Glauber dynamics of the Ising model with mixed couplings on the two-leg ladder

Every site of the two-leg ladder (each site has 2 leg bonds and 1 rung bond) has a spin + or −. A configuration's weight has a factor 5/4 per leg bond with equal spins and 1/6 per rung bond with equal spins. At rate 1 each site is redrawn given the rest. Bound the generator's least nonzero decay rate Δ, for all large periodic systems whose length is a multiple of 6 cells.

All bounds and ranges are rounded outwards (lower limits down, upper ones up). The percentage width comes from the printed bounds.

Dobrushin's bound. A one-site difference between two coupled copies heals at rate 1. It spreads to a neighbour no faster than its influence, the total variation by which it changes that neighbour's law. So Δ ≥ 1 − Σ influence. Throughout, outside neighbours are treated as independent, even if shared or adjacent, which only adds cases. A site's law, as one neighbour (the partner) changes, with one row for each value of its odds:
other neighbours | odds +:− without the partner | P(+) if the partner is +, − | influence (decimals rounded up)
leg bond:
leg +, rung + | 5:24 | 25/121, 1/7 | 54/847
leg +, rung − | 15:2 | 75/83, 6/7 | 27/581
leg −, rung + | 2:15 | 1/7, 8/83 | 27/581
leg −, rung − | 24:5 | 6/7, 96/121 | 54/847
rung bond:
leg ++ | 25:16 | 25/121, 75/83 | 0.6971
leg +− | 1:1 | 1/7, 6/7 | 5/7
leg −− | 16:25 | 8/83, 96/121 | 0.6971
Here 1 − (2·54/847 + 1·5/7) gives Δ ≥ 134/847.

Pairs. Minus the generator is a sum H of projectors hₓ = 1 − (conditional average over site x), which commute unless adjacent, so H² ≥ H + Σ{h,h′} over bonds. Also {h,h′} ≥ −c(h + h′), with c the two sites' maximal correlation given the rest. The largest distinct values:
bond | their odds without each other | joint weights | c²
leg | 5:24, 5:24 | [[25,96], [96,576]] | 5184²/(121·672·121·672) = 2916/717409
rung | 1:1, 1:1 | [[1,6], [6,1]] | 35²/(7·7·7·7) = 25/49
So the largest c on each bond equals the largest influence, and this gains nothing on Dobrushin.

The coefficient of h may depend on the other sites, which h leaves alone. An exact check shows {h,h′} + ah + a′h′ ≥ 0 with these a, listed by the site's odds without its partner, for partner +, −:
leg bond: 5:24 → 0.064, 0.064; 15:2 → 0.062, 0.045; 24:5 → 0.064, 0.064; 2:15 → 0.045, 0.062
rung bond: 25:16 → 0.696, 0.701; 1:1 → 0.715, 0.715; 16:25 → 0.701, 0.696
Over its bonds, a site's a add up to 2·0.064 + 0.696 = 0.824 amid leg ++, rung +; 0.064 + 0.045 + 0.715 = 0.824 amid leg +−, rung +; 2·0.062 + 0.701 = 0.825 amid leg ++, rung −; 0.045 + 0.064 + 0.715 = 0.824 amid leg +−, rung −; 2·0.062 + 0.701 = 0.825 amid leg −−, rung +; 2·0.064 + 0.696 = 0.824 amid leg −−, rung −. The largest possible sum is 0.825, so Δ ≥ 0.175.

Clusters. A semidefinite program shares the products in H² among the bonds and the connected sets of k sites, so that each set's Σb{h,h′} + Σah is ≥ 0 for every boundary. Then Δ ≥ 1 − Σa, summed over the sets that contain a site.
k | shapes | boundary cases | Δ ≥ (each a constant) | Δ ≥ (each a depends on the neighbours) | unknowns in the latter | seconds
2 | 2 | 16 | 0.158 | 0.1771 | 14 | 0.01
3 | 2 | 60 | 0.169 | 0.1825 | 55 | 0.06
4 | 5 | 173 | 0.1833 | 0.1852 | 125 | 2
5 | 6 | 482 | 0.1836 | 0.18603 | 264 | 23
Without the positive products of non-neighbours, k = 5 gives 0.1853.

Upper bound. Δ ≤ ⟨H²⟩/⟨H⟩ for any test function. Take Σεₓuₓ, with u = 1, −1 on +, − and ε changing sign across rung bonds only. With dₓ = hₓuₓ, the ratio is 1 + 2Σ_bonds Re(ε*ε′)⟨dd′⟩/Σ_sites |ε|²⟨d²⟩. Each average lies between its extremes over all boundary conditions of a surrounding patch:
patch | ⟨d²⟩ | ⟨dd′⟩ leg | ⟨dd′⟩ rung | Δ ≤
6 sites (0.01 s) | 0.47 to 0.473 | −0.0268 to −0.0251 | 0.332 to 0.334 | 0.1920
10 sites (0.02 s) | 0.47169 to 0.47176 | −0.02537 to −0.02534 | 0.33284 to 0.3329 | 0.1871
14 sites (0.03 s) | 0.471723 to 0.471726 | −0.025356 to −0.025354 | 0.332869 to 0.332872 | 0.18687
20 sites (0.6 s) | 0.471724 to 0.471725 | −0.025356 to −0.025355 | 0.33287 to 0.332871 | 0.18686
Per cell, the last is 1 + (−4·0.025355 − 2·0.33287)/(2·0.471725). So 0.18603 ≤ Δ ≤ 0.18686, a width of 0.44% of the upper bound.